Weighted clusters for the SU(4) Heisenberg model on the star lattice, J = (0.3, 1)

SU(4) spins, each with four colours, sit on the infinite star lattice (3.12²). Its 2D cell has six sites (A1 to A6), and A6(0,−1) is A6 shifted by (0,−1) cells. Each cell's nine bonds form two symmetry classes:
class 1, J₁ = 0.3: A1–A2, A1–A3, A2–A3, A4–A5, A4–A6, A5–A6 (making triangles)
class 2, J₂ = 1: A1–A6(0,−1), A2–A4, A3–A5(−1,0) (making dimers)
H = Σ J Pᵢⱼ counts each bond once. Pᵢⱼ swaps two sites' colours. Bound the ground-state energy per site, e.

Bounds are rounded outwards (lower ones down, upper ones up). Unless stated otherwise, gaps and percentages come from the printed numbers.

Let p₁, p₂ be the means of ⟨P⟩ over each class. Then e = 0.3 p₁ + 0.5 p₂. The contents of Young diagrams with at most four rows show p₁ ≥ −1 on a bond and p₂ ≥ −1 on a bond. Multiplying by 0.3 and 0.5 and summing gives e ≥ −0.8000.

Any state bounds e from above. These repeat a unit along the given cell vectors, perhaps with commuting or disjoint gates on top, so that interval arithmetic can evaluate them on the infinite lattice.
optimized unit | repeated by | e ≤
six unentangled spins | (1,0) (0,1) | 10⁻⁶
three 8-site clusters | (2,−2) (1,1) | −0.5244
three 8-site clusters joined by five 2-site gates | (2,−4) (1,0) | −0.5248

For Anderson's cluster bound, spread one cell's total couplings, 1.8 for p₁ and 3 for p₂, over the matching terms in a cluster, to make an operator W. Averaged over its symmetry copies, ⟨W⟩ = 6e in the ground state, so e ≥ λ/6 for its lowest eigenvalue λ. The weights can be tuned, and other terms added with weights that cancel over equivalent places, since neither changes that average. These are five of 25 clusters tried with tuned weights, each the best trade-off of bound and simplicity in its size range, except III, picked as a weaker contrast:
I, A1 with two of its three neighbours and two further sites: A1, A2, A3, A4, A5(−1,0)
II, a class-1 triangle with its three neighbours: A1, A2, A3, A4, A5(−1,0), A6(0,−1)
III, a class-2 bond with its four neighbours: A1, A6(0,−1), A2, A3, A4(0,−1), A5(0,−1)
IV, A1 with its three neighbours and four further sites: A1, A6(0,−1), A2, A3, A4(0,−1), A5(0,−1), A4, A5(−1,0)
V, A1 with its three neighbours and six further sites: A1, A6(0,−1), A2, A3, A4, A5(−1,0), A5, A4(−1,0), A6, A6(−1,0)

The table has certified lower bounds on e, with the number of free weights in brackets. The gap is from a row's best bound to the best trial state's energy, relative to 0.7248, that state's depth below the infinite-temperature energy 0.2.
cluster | sites | bonds by class | equal weights | tuned weights | added pair terms | added three-site terms | gap | seconds
I | 5 | 3+2 | −0.6916 | −0.6655 (1) | −0.6628 (2) | −0.6628 (3) | 19% | <0.1
II | 6 | 3+3 | −0.6152 | none free | none free | none free | 12% | <0.1
III | 6 | 6+1 | −0.7070 | −0.6637 (1) | none free | none free | 19% | 0.2
IV | 8 | 6+3 | −0.6825 | −0.6050 (4) | −0.6043 (8) | −0.6023 (20) | 11% | 0.7
V | 10 | 9+3 | −0.6892 | −0.6023 (5) | −0.6017 (14) | not run | 11% | 3
On V, tuned weights close 53% of the gap from −0.6892 and added pair terms 0.36%.

Number the sites of IV from 1 to 8. Each row's terms share its weight evenly.
for | terms | equal weight | mean in a ground state of that W | tuned weight
p₁ | 1–3, 1–4 | 0.6 | 0.085 | 1.1
p₁ | 2–5, 2–6 | 0.6 | −0.998 | 0.37
p₁ | 3–4 | 0.3 | −1.000 | 0.37
p₁ | 5–6 | 0.3 | −1.000 | −0.04
p₂ | 1–2 | 1 | −0.985 | 1.38
p₂ | 3–7, 4–8 | 2 | −0.981 | 1.62
Equal weights let p₁ be −1.000 on 5–6 but 0.085 on the equivalent 1–3. Tuning gives these two terms the weights −0.040 and 0.55, and both means become −0.576 in a mixture of the tuned W's lowest states. For the Young diagrams [3,3,1,1], [3,2,2,1], [2,2,2,2], [4,2,1,1], [5,1,1,1], W's lowest levels are −3.6308, −3.6296, −3.6274, −3.6115, −3.3376, and no other sector goes below the least of them. With these rounded weights, interval Cholesky factorization proves W ≥ −3.6309, so e ≥ −0.6052. The table's −0.6050 comes from a separate certificate, with the weights tuned to seven decimals.

That optimum still tells apart operators that the lattice makes equivalent. Added terms equalize the sets (a) and (b) in turn.
set | added terms | mean just before its turn | weight
(a) | P on 1–5, 1–6 | −0.066 | −0.03
(a) | P on 1–7, 1–8 | −0.067 | 0.146
(a) | P on 2–3, 2–4 | −0.057 | 0.03
(a) | P on 3–8, 4–7 | −0.070 | −0.146
(b) | P on 2–7, 2–8 | 0.463 | −0.073
(b) | P on 7–8 | 0.544 | 0.073
The six earlier weights are now 0.957, 0.404, 0.481, −0.042, 1.476, 1.524. With this rounding, W ≥ −3.6254, so e ≥ −0.6043, a gain of 0.0009. With unrounded weights, the two steps bring 22% and 78% of the gain.

The best lower bound is the table's entry for V with added pair terms, whose certificate isn't printed. So −0.6017 ≤ e ≤ −0.5248, which is 0.5248 to 0.6017 below the unentangled state's 0.
uncertified mean | optimum of cluster V | best trial state | difference × coefficient in e
p₁ | −0.5537 | −0.1125 | 0.1324
p₂ | −0.8710 | −0.9822 | −0.0556
The last column adds up to 0.0768, which differs from cluster V's gap of 0.0769 owing to rounding.

Retuning cluster IV, without added terms, at other values of J₁ gives these bounds, beside its uncertified means:
J₁ | e ≥ | p₁ | p₂
−0.3 | −0.6693 | 0.63 | −0.96
−0.1 | −0.5520 | 0.54 | −1.00
0.1 | −0.5205 | −0.25 | −0.99
0.5 | −0.7356 | −0.71 | −0.76
0.7 | −0.8865 | −0.79 | −0.67
1.1 | −1.2209 | −0.87 | −0.52
Used as a trial state at another J₁, the original ground state has energy e + (p₁)(J₁ − 0.3), which can't be below that row's bound. Since e ≤ −0.5248, J₁ = 1.1 gives p₁ ≥ (−1.2209 + 0.5248)/0.8 ≥ −0.871 and J₁ = 0.1 gives p₁ ≤ (−0.5205 + 0.5248)/(−0.2) ≤ −0.021.